Is there a gap in a qubit chain with the moves 001 ↔ 100 and 011 ↔ 101?

Each site of an infinite chain has the states |0⟩, |1⟩, and H = Σhᵢ, where hᵢ acts on 3 consecutive sites as P₁ + P₂, with orthogonal projectors on
P₁: |001⟩ − 2|100⟩
P₂: 3|011⟩ − 2|101⟩
Bound Δ, the infimum of the positive spectrum over all finite defects and domain walls between zero-energy states.

All bounds are rounded outwards (lower ones down, upper ones up). The percentage width comes from the printed bounds, as does the percentage after “at least”, which is rounded down.

The moves conserve the count N(1). Up to period 3, the repeating patterns on which no term acts are 0 and 1.

Upper bounds. H maps a finite defect in such patterns only to other shapes and positions of it, and any positive level among these is at least Δ (z is the Bloch phase per step, tried at ±1). A search of hundreds of defects for low levels gave these examples:
- …000 1 000… only hops, in steps of 2. On it 5H = 5 − 2z − 2z⁻¹. At z = 1 this is 1/5.
- …111 0 111… only hops, in steps of 1. On it 13H = 13 − 6z − 6z⁻¹. At z = 1 this is 1/13.

On 4 sites, h₁+h₂ splits the strings on which it acts into connected classes:
0001 0100 (and 2 more with this spectrum): [[1,−2], [−2,4]]/5, eigenvalues 0, 1
0011 0101 1001 1100: [[58,−30,−26,0], [−30,20,0,0], [−26,0,65,−26], [0,0,−26,52]]/65, characteristic polynomial x(x − 1)(325x² − 650x + 228), eigenvalues 0, (65 − √1261)/65, 1, (65 + √1261)/65
0111 1011 1101: [[9,−6,0], [−6,13,−6], [0,−6,4]]/13, eigenvalues 0, 7/13, 19/13

On 5 sites, h₁+h₂+h₃ has these classes:
00001 00100 10000: [[1,−2,0], [−2,5,−2], [0,−2,4]]/5, eigenvalues 0, 3/5, 7/5
00010 01000: [[1,−2], [−2,4]]/5, eigenvalues 0, 1
00011 00101 01001 01100 10001 10100: [[58,−30,−26,0,0,0], [−30,33,0,0,−26,0], [−26,0,65,−26,0,0], [0,0,−26,97,0,−30], [0,−26,0,0,65,−26], [0,0,0,−30,−26,72]]/65, eigenvalues 0, 3/5 (×2), 7/5 (×2), 2
00110 01010 10010 11000: [[58,−30,−26,0], [−30,20,0,0], [−26,0,65,−26], [0,0,−26,52]]/65, characteristic polynomial x(x − 1)(325x² − 650x + 228), eigenvalues 0, (65 − √1261)/65, 1, (65 + √1261)/65
00111 01011 01101 10011 10101 11001 11100: [[58,−30,0,−26,0,0,0], [−30,65,−30,0,0,0,0], [0,−30,65,0,−30,0,0], [−26,0,0,110,−30,−26,0], [0,0,−30,−30,40,0,0], [0,0,0,−26,0,65,−26], [0,0,0,0,0,−26,52]]/65, eigenvalues 0.0330, 0.442, 0.527, 0.893, …
01110 10110 11010: [[9,−6,0], [−6,13,−6], [0,−6,4]]/13, eigenvalues 0, 7/13, 19/13
01111 10111 11011 11101: [[9,−6,0,0], [−6,13,−6,0], [0,−6,13,−6], [0,0,−6,4]]/13, characteristic polynomial x(x − 1)(169x² − 338x + 97), eigenvalues 0, (13 − 6√2)/13, 1, (13 + 6√2)/13

Lower bounds. Let εₘ be the least nonzero level of m consecutive terms with open ends. Terms more than 2 apart commute, so their products are ≥ 0, and ‖h‖ ≤ 1. Squaring the block and adding its translates, as Knabe did, then gives Δ ≥ (mεₘ − 2²)/(m − 2), which no length below makes positive. More flexibly, a semidefinite program makes Σᵢⱼhᵢhⱼ/(m − |i − j|) − γΣhᵢ/m + Y⊗1 − 1⊗Y ≥ 0 on the block, where Y acts on the excited states of m − 1 terms, within each class of strings that they connect. Over all translates Y cancels and only distant products are missing, so H² ≥ γH and Δ ≥ γ.
m | largest matrix | εₘ ≥ | in the class of | unknowns in Y | γ | seconds
3 | 7 | 0.0330 | 00111 | 12 | fails (≈ −0.54) | 0.03
4 | 13 | 0.0313 | 000111 | 62 | fails (≈ −0.41) | 0.05
5 | 24 | 0.0293 | 0000111 | 258 | 0.0769230 | 0.1
6 | 46 | 0.0287 | 00000111 | – | not run | 0.02
7 | 86 | 0.0279 | 000000111 | – | not run | 0.04
8 | 166 | 0.0277 | 0000000111 | – | not run | 0.1
9 | 314 | 0.0274 | 00000000111 | – | not run | 0.3

What mattered at m = 5. Each version of that inequality is limited by a worst block state (uncertified), whose products at distance 0, 1, … add up to about the best γ, in units of its energy. With Y = 0 it has 3, 43, 9, 45, ≈0% of its energy on successive terms, whereas Y forces equal shares.
version | % of its energy in the leading parts of h | products by distance | γ
Y = 0 | P₂: 67, P₁: 33 | 1.000, −0.258, −1.258, 0.008, ≈0 | none
no products beyond distance 2 | P₂: 92, P₁: 8 | 1.0000, −0.5342, −0.4006 | 0.0652
full | P₂: 100 | 1.0000, −0.9231, ≈0, ≈0, ≈0 | 0.0769230

So 0.0769230 ≤ Δ ≤ 1/13, a width of under 0.001% of the upper bound. The level ε₉ ≤ 0.0275, with ≈0, <1, <1, 1, 4, 4, 41, 14, 36% of its energy on successive terms, lies at least 64% below Δ: the ends put it inside the bulk gap.